A sum of squares for two coupled anharmonic coordinates

(a) A particle in two dimensions has H = −∇² + V with V = 9y⁴ + 2xy² + 9x² (ħ²/2m = 1). E₀ is its lowest energy. Enclose E₀ between a sum of squares and a Gaussian.
(b) As in (a), with V = 9y⁴ + 4xy² + 9x².
(c) As in (a), with V = 9y⁴ + 9xy² + 9x².

Bounds are rounded outwards (lower ones down, upper ones up). Gaps and percentages come from the rounded numbers as printed.

(a) For any real vector field W, H = ΣAᵢ†Aᵢ + U with Aᵢ = ∂ᵢ + Wᵢ and U = V + div W − |W|². So E₀ ≥ min U.

W = (5x/2, 5y/2) has div W = 5 and |W|² = 25x²/4 + 25y²/4, so
  U = 9y⁴ + 2xy² + 11x²/4 − 25y²/4 + 5
    = 9(y² + x/9 − 25/72)² + (95/36)(x + 5/38)² + 4705/1216
and E₀ ≥ 4705/1216 > 3.86.

W = (11x/4, 2y) has div W = 19/4 and |W|² = 121x²/16 + 4y², so
  U = 9y⁴ + 2xy² + 23x²/16 − 4y² + 19/4
    = 9(y² + x/9 − 2/9)² + (191/144)(x + 32/191)² + 3261/764
and E₀ ≥ 3261/764 > 4.26.

W = (35x/12 + 1/12, 2y) has div W = 59/12 and |W|² = 1225x²/144 + 4y² + 35x/72 + 1/144, so
  U = 9y⁴ + 2xy² + 71x²/144 − 4y² − 35x/72 + 707/144
    = 9(y² + x/9 − 2/9)² + (55/144)(x − 3/55)² + 8839/1980
and E₀ ≥ 8839/1980 > 4.46.

Upper bound. Let ψ² be Gaussian with variances (α, β) and mean (x₀, 0), so that its kinetic energy is 1/(4α) + 1/(4β). Here ⟨V⟩ = 27β² + 2x₀β + 9x₀² + 9α. With α = 1/6, β = 1/6 and x₀ = 0, E₀ ≤ (3/2 + 3/2) + (3/4 + 3/2) = 21/4 = 5.25.

So 4.46 ≤ E₀ ≤ 5.25, a gap of 15% of the zero-point energy. Numerically (uncertified) E₀ ≈ 5.200. On the same scale the lower bounds 3.86, 4.26 and 4.46 miss it by 26%, 18% and 14%, and the upper by 0.96%.

(b) W = (5x/2, 5y/2) has div W = 5 and |W|² = 25x²/4 + 25y²/4, so
  U = 9y⁴ + 4xy² + 11x²/4 − 25y²/4 + 5
    = 9(y² + 2x/9 − 13/36)² + (83/36)(x + 26/83)² + y²/4 + 4781/1328
and E₀ ≥ 4781/1328 > 3.60.

W = (8x/3, 2y) has div W = 14/3 and |W|² = 64x²/9 + 4y², so
  U = 9y⁴ + 4xy² + 17x²/9 − 4y² + 14/3
    = 9(y² + 2x/9 − 2/9)² + (13/9)(x + 4/13)² + 478/117
and E₀ ≥ 478/117 > 4.08.

W = (23x/8 + 1/8, 2y) has div W = 39/8 and |W|² = 529x²/64 + 4y² + 23x/32 + 1/64, so
  U = 9y⁴ + 4xy² + 47x²/64 − 4y² − 23x/32 + 311/64
    = 9(y² + 2x/9 − 2/9)² + (167/576)(x + 49/167)² + 5865/1336
and E₀ ≥ 5865/1336 > 4.38.

Upper bound. Here ⟨V⟩ = 27β² + 4x₀β + 9x₀² + 9α. With α = 1/6, β = 1/6 and x₀ = 0, E₀ ≤ (3/2 + 3/2) + (3/4 + 3/2) = 21/4 = 5.25.

So 4.38 ≤ E₀ ≤ 5.25, a gap of 17% of the zero-point energy. Numerically (uncertified) E₀ ≈ 5.185. On the same scale the lower bounds 3.60, 4.08 and 4.38 miss it by 31%, 21% and 16%, and the upper by 1.3%.

(c) W = (2x, 2y) has div W = 4 and |W|² = 4x² + 4y², so
  U = 9y⁴ + 9xy² + 5x² − 4y² + 4
    = 9(y² + x/2 − 2/9)² + (11/4)(x + 4/11)² + 316/99
and E₀ ≥ 316/99 > 3.19.

W = (5x/2 + 3/8, 2y) has div W = 9/2 and |W|² = 25x²/4 + 4y² + 15x/8 + 9/64, so
  U = 9y⁴ + 9xy² + 11x²/4 − 4y² − 15x/8 + 279/64
    = 9(y² + x/2 − 17/72)² + (1/2)(x + 1/4)² + y²/4 + 551/144
and E₀ ≥ 551/144 > 3.82.

W = (3y²/2 + 3x, 2y) has div W = 5 and |W|² = 9y⁴/4 + 9xy² + 9x² + 4y², so
  U = 27y⁴/4 − 4y² + 5
    = (27/4)(y² − 8/27)² + 119/27
and E₀ ≥ 119/27 > 4.40.

Upper bound. Here ⟨V⟩ = 27β² + 9x₀β + 9x₀² + 9α. With α = 1/6, β = 1/6 and x₀ = 0, E₀ ≤ (3/2 + 3/2) + (3/4 + 3/2) = 21/4 = 5.25.

So 4.40 ≤ E₀ ≤ 5.25, a gap of 17% of the zero-point energy. Numerically (uncertified) E₀ ≈ 5.095. On the same scale the lower bounds 3.19, 3.82 and 4.40 miss it by 37%, 25% and 14%, and the upper by 3.0%.